He⁺ in a spherical cavity with a harmonic potential: Temple and Lehmann bounds

In atomic units, H = −½∇² − 2/r + 0.0002r² acts in the 3D continuum region r < 8, with ψ = 0 at r = 8. Enclose E, the lowest level with ℓ = 2. Levels are counted within that sector.

Bounds, including intermediate ones, are rounded outwards (lower ones down, upper ones up). Gaps and percentages come from the printed numbers.

If E < ρ ≤ E₂, the second level, then (H − E)(H − ρ) ≥ 0. That gives Temple's E ≥ ⟨H⟩ − variance/(ρ − ⟨H⟩) whenever ⟨H⟩ < ρ. The term 0.0002r² is at least 0. Removing the wall at r = 8 lowers every level, to the Coulomb level n = 2 + 2 = 4, so E₂ ≥ −2²/(2·4²) = −0.1250. A share 0.59 of the kinetic energy holds −2/r above its level n = 3, −(2/9)/0.59. The other 0.41 sees the empty cavity, whose second level exceeds 0.6462, so E₂ ≥ 0.41·0.6462 − (2/9)/0.59 ≥ −0.1118. The tangent 2/r ≤ (21/8)/r² + 8/21 turns the empty cavity's Bessel order 5/2 into 1. That function's second positive zero exceeds 7.015, so E₂ ≥ 7.015²/128 − 8/21 ≥ 0.003502. Rounding down, take ρ = 0.

Put r = 8x and write the radial function as r² f(x). On 0 < x < 1,
  Hf = [−625x f″ − 3750f′ − (20000 − 1024x³)f]/(80000x).
The measure is x⁶ dx, and f needs f(1) = 0. The first four basis functions are
  f₁ = 1 − x,  Hf₁ = −(13/64)/x + 1/4 + (8/625)x² − (8/625)x³
  f₂ = x − x²,  Hf₂ = −(3/64)/x − 9/64 + (1/4)x + (8/625)x³ − (8/625)x⁴
  f₃ = x² − x³,  Hf₃ = −7/64 − (1/16)x + (1/4)x² + (8/625)x⁴ − (8/625)x⁵
  f₄ = x³ − x⁴,  Hf₄ = −(3/16)x + (1/32)x² + (1/4)x³ + (8/625)x⁵ − (8/625)x⁶
i, j | ⟨fᵢ, fⱼ⟩ | ⟨fᵢ, Hfⱼ⟩ | ⟨Hfᵢ, Hfⱼ⟩
1, 1 | 1/252 | −95957/277200000 | ≈2.52521065e-4
1, 2 | 1/360 | −150371/1108800000 | ≈2.48737981e-4
2, 2 | 1/495 | 3629/1441440000 | ≈2.71486484e-4
1, 3 | 1/495 | −11731/411840000 | ≈2.55968976e-4
2, 3 | 1/660 | 22713/320320000 | ≈2.96988177e-4
3, 3 | 1/858 | 431917/3603600000 | ≈3.36202438e-4
1, 4 | 1/660 | 19823/720720000 | ≈2.66348944e-4
2, 4 | 1/858 | 62507/600600000 | ≈3.20662108e-4
3, 4 | 1/1092 | 57009/400400000 | ≈3.70690493e-4
4, 4 | 1/1365 | 1087501/6806800000 | ≈4.14360702e-4

Alone, f₁ has ⟨H⟩ ≈ −0.08723 and variance 0.056026. Subtracting 0.056026/0.08723 ≈ 0.642 gives E ≥ −0.730.
The 2×2 secular equation ε² − 0.213186ε − 0.0640771 ≈ 0 has roots −0.16806 and 0.38126 (rounded up), so E ≤ −0.16806. Lehmann's vector, which maximizes the Temple bound, is near
  f = 4f₁ − 3f₂ = 4 − 7x + 3x²,
  Hf = −(43/64)/x + 91/64 − (3/4)x + (32/625)x² − (56/625)x³ + (24/625)x⁴,
with ⟨H⟩ ≈ −0.15067 and variance 0.01155. Subtracting 0.01155/0.1507 ≈ 0.07664 gives E ≥ −0.2274.
The 3×3 secular equation ε³ − 1.14719ε² − 0.0823606ε + 0.0319192 ≈ 0 has roots −0.18846, 0.14188 and 1.1938 (rounded up), so E ≤ −0.18846. Lehmann's vector is near
  f = 10f₁ − 16f₂ + 7f₃ = 10 − 26x + 23x² − 7x³,
  Hf = −(41/32)/x + 255/64 − (71/16)x + (939/500)x² − (208/625)x³ + (184/625)x⁴ − (56/625)x⁵,
with ⟨H⟩ ≈ −0.17827 and variance 0.004893. Subtracting 0.004893/0.1783 ≈ 0.02744 gives E ≥ −0.2058.
The 4×4 secular equation ε⁴ − 3.00511ε³ + 1.27197ε² + 0.188320ε − 0.0336416 ≈ 0 has roots −0.19242, 0.11380, 0.62480 and 2.4590 (rounded up), so E ≤ −0.19242. Lehmann's vector is near
  f = 24f₁ − 64f₂ + 63f₃ − 22f₄ = 24 − 88x + 127x² − 85x³ + 22x⁴,
  Hf = −(15/8)/x + 519/64 − (253/16)x + (153697/10000)x² − (8283/1250)x³ + (1016/625)x⁴ − (136/125)x⁵ + (176/625)x⁶,
with ⟨H⟩ ≈ −0.19032 and variance 0.001309. Subtracting 0.001309/0.1903 ≈ 0.00688 gives E ≥ −0.19720.

More polynomials close the gap, which is given relative to Δ = E₂ − E ≈ 0.305:
functions | Ritz upper | Temple with Ritz's vector | Lehmann lower | gap/Δ | seconds
1 | −0.08 | −0.73 | −0.73 | 2.1 | 0.001
2 | −0.168 | −0.313 | −0.222 | 0.18 | 0.002
3 | −0.188 | −0.240 | −0.205 | 0.056 | 0.003
4 | −0.1924 | −0.2027 | −0.1968 | 0.014 | 0.004
6 | −0.192890 | −0.192965 | −0.192925 | 1.1e-4 | 0.008
8 | −0.192891454 | −0.192891574 | −0.192891505 | 1.7e-7 | 0.01
11 | −0.1928914555400 | −0.1928914555414 | −0.1928914555406 | 2.0e-12 | 0.02

The lower bound that each floor gives, with four functions (the last is min Hψ/ψ for a polynomial with one node):
floor | ρ | Lehmann
free atom | −0.125 | −0.20552
shared kinetic energy | −0.1118 | −0.20332
inverse-square tangent | 0.003502 | −0.19662
local energy | 0.112 | −0.19312
At ρ = 0, raising the lower bound from −0.1968 to −0.1928914555406 closes 89% of the 4-function gap.

Local-energy bounds on the lowest level at four values of ℓ:
ℓ | lower | upper
0 | −1.99986 | −1.99985
1 | −0.49810 | −0.49809
2 | −0.19290 | −0.19289
3 | −0.01154 | −0.01153
So E lies above the lowest levels of ℓ = 0 and 1, and below every level of ℓ = 3.